Barta bounds for the 4fφ level of NaLi¹³⁺ at R = 2.5

An electron in ℝ³ has H = −½Δ − 11/r_A − 3/r_B in atomic units, with A and B fixed 2.5 apart. With ξ = (r_A+r_B)/2.5 and η = (r_B−r_A)/2.5, 4fφ is ρ³e^(3iφ)f(ξ)g(η), in cylindrical ρ and φ, where f has no node and g has no node. We enclose its energy E without any integral.

Bounds are rounded outwards (lower ones down, upper ones up). Gaps come from the printed bounds.

The atomic ψ = ρ³e^(3iφ)exp(−(11/4)r_A) has Hψ/ψ = −121/32 − 3/r_B, which has no floor. With both cusps, ρ³e^(3iφ)exp(−(11/4)r_A − (3/4)r_B) has Hψ/ψ = −65/16 − (33/16)cos θ, where AB subtends θ at the electron, so −49/8 ≤ E ≤ −2.

For E = −(8/25)p², 2r_Ar_B(H−E) acts on fg as the sum of
X = −(ξ²−1)∂² − 8ξ∂ + p²(ξ²−1) − 35ξ and Y = −(1−η²)∂² + 8η∂ + p²(1−η²) − 20η.
X's lowest eigenvalue α and Y's lowest β grow with p and cancel at 4fφ, so α + β ≥ 0 at some p proves E ≥ −(8/25)p². By Barta's inequality they lie within the ranges of Xf/f and Yg/g for positive trial functions.

From below, take p = 3.92, t = (ξ−1)/(ξ+1) in [0,1), and f = (ξ+1)^(0.47) e^(−3.92ξ)h(t). Then Xf/f has the term (7.84×4.47 − 35)ξ ≥ 0.0448, and the rest is −5.5648 − 1.6309t − [t(1−t)²h″ + (4 − 16.74t − 2.94t²)h′]/h. Put h = exp(∫v dt) with v = 0.1. That makes the rest
−5.9648 + 0.0331t + 0.314t² − 0.01t³,
which runs from −5.9648 at t = 0 to −5.6277 at 1. Adding the ξ term's 0.0448, α ≥ −5.920.
Put g = exp(∫v dη) with v = 2.6 + 0.9η. Then Yg/g = 15.3664 − 20η − 15.3664η² − (1−η²)(7.66 + 4.68η + 0.81η²) + 8η(2.6 + 0.9η)
= 7.7064 − 3.88η − 1.3164η² + 4.68η³ + 0.81η⁴,
whose turning and end values are 6.4000 at η = −1, 8.7934 at −0.46, 6.0179 at 0.58 and 8.0000 at 1. So β ≥ 6.017, α + β ≥ 0.097, and E ≥ −(8/25)(3.92)² ≥ −4.918. Here and below, coefficients are shown rounded, but each step and value uses the exact ones.

From above, take p = 3.88, and f = (ξ+1)^(0.51) e^(−3.88ξ)h(t). Then Xf/f has the term (7.76×4.51 − 35)ξ ≤ −0.0024, and the rest is −5.9976 − 1.7901t − [t(1−t)²h″ + (4 − 16.5t − 3.02t²)h′]/h. Put h = exp(∫v dt) with v = 0.09. That makes the rest
−6.3576 − 0.3132t + 0.288t² − 0.0081t³,
whose turning and end values are −6.3576 at t = 0, −6.4441 at 0.56 and −6.3909 at 1. Adding the ξ term's −0.0024, α ≤ −6.360.
Put g = exp(∫v dη) with v = 2.98 + 0.3η. Then Yg/g = 15.0544 − 20η − 15.0544η² − (1−η²)(9.1804 + 1.788η + 0.09η²) + 8η(2.98 + 0.3η)
= 5.874 + 2.052η − 3.564η² + 1.788η³ + 0.09η⁴,
whose turning and end values are −1.4400 at η = −1, 6.2426 at 0.43, 6.1867 at 0.81 and 6.2400 at 1. So β ≤ 6.243, α + β ≤ −0.117, and E ≤ −(8/25)(3.88)² ≤ −4.817.

At p = 3.92, α's floor −5.920 becomes −7.16 without the coefficient 0.1. At p = 3.92, β's floor 6.017 becomes −12.80 without the coefficient 2.6 and −0.80 without the coefficient 0.9. Without (ξ+1)^(0.47), Xf/f would fall like −3.64ξ and give no bound.

Tuning p and the polynomials in the two exponents, of the listed degrees in t and η, gives these bounds on E. It starts from a fit to the finite-difference results below. The slack is how far the floors lie under α and β at the true p.
degrees | lower | upper | gap/(−E) | slack under α, β | time
0, 0 | −12.7 | −2.6 | 208% | 1, 26 | 2 ms
0, 1 | −6.13 | −4.75 | 28% | 1, 6 | 20 ms
1, 2 | −4.895 | −4.833 | 1.3% | 0.002, 0.3 | 50 ms
1, 3 | −4.856 | −4.840 | 0.33% | 0.002, 0.06 | 50 ms
2, 4 | −4.84824 | −4.84762 | 0.013% | 0.0002, 0.003 | 60 ms
3, 6 | −4.847811 | −4.847799 | 0.00025% | <10⁻⁶, 9×10⁻⁶ | 90 ms

Finite differences, uncertified, give E ≈ −4.84781 and α = −β ≈ −6.248. At degree 2, the best Yg/g touches its floor at −1.00 (weight 0.05) and 0.57 (weight 0.95), the weights being the Lagrange multipliers of the search for the highest floor. As a distribution these have ⟨η⟩ = 0.49 and ⟨η²⟩ = 0.36, against the true 0.52 and 0.33.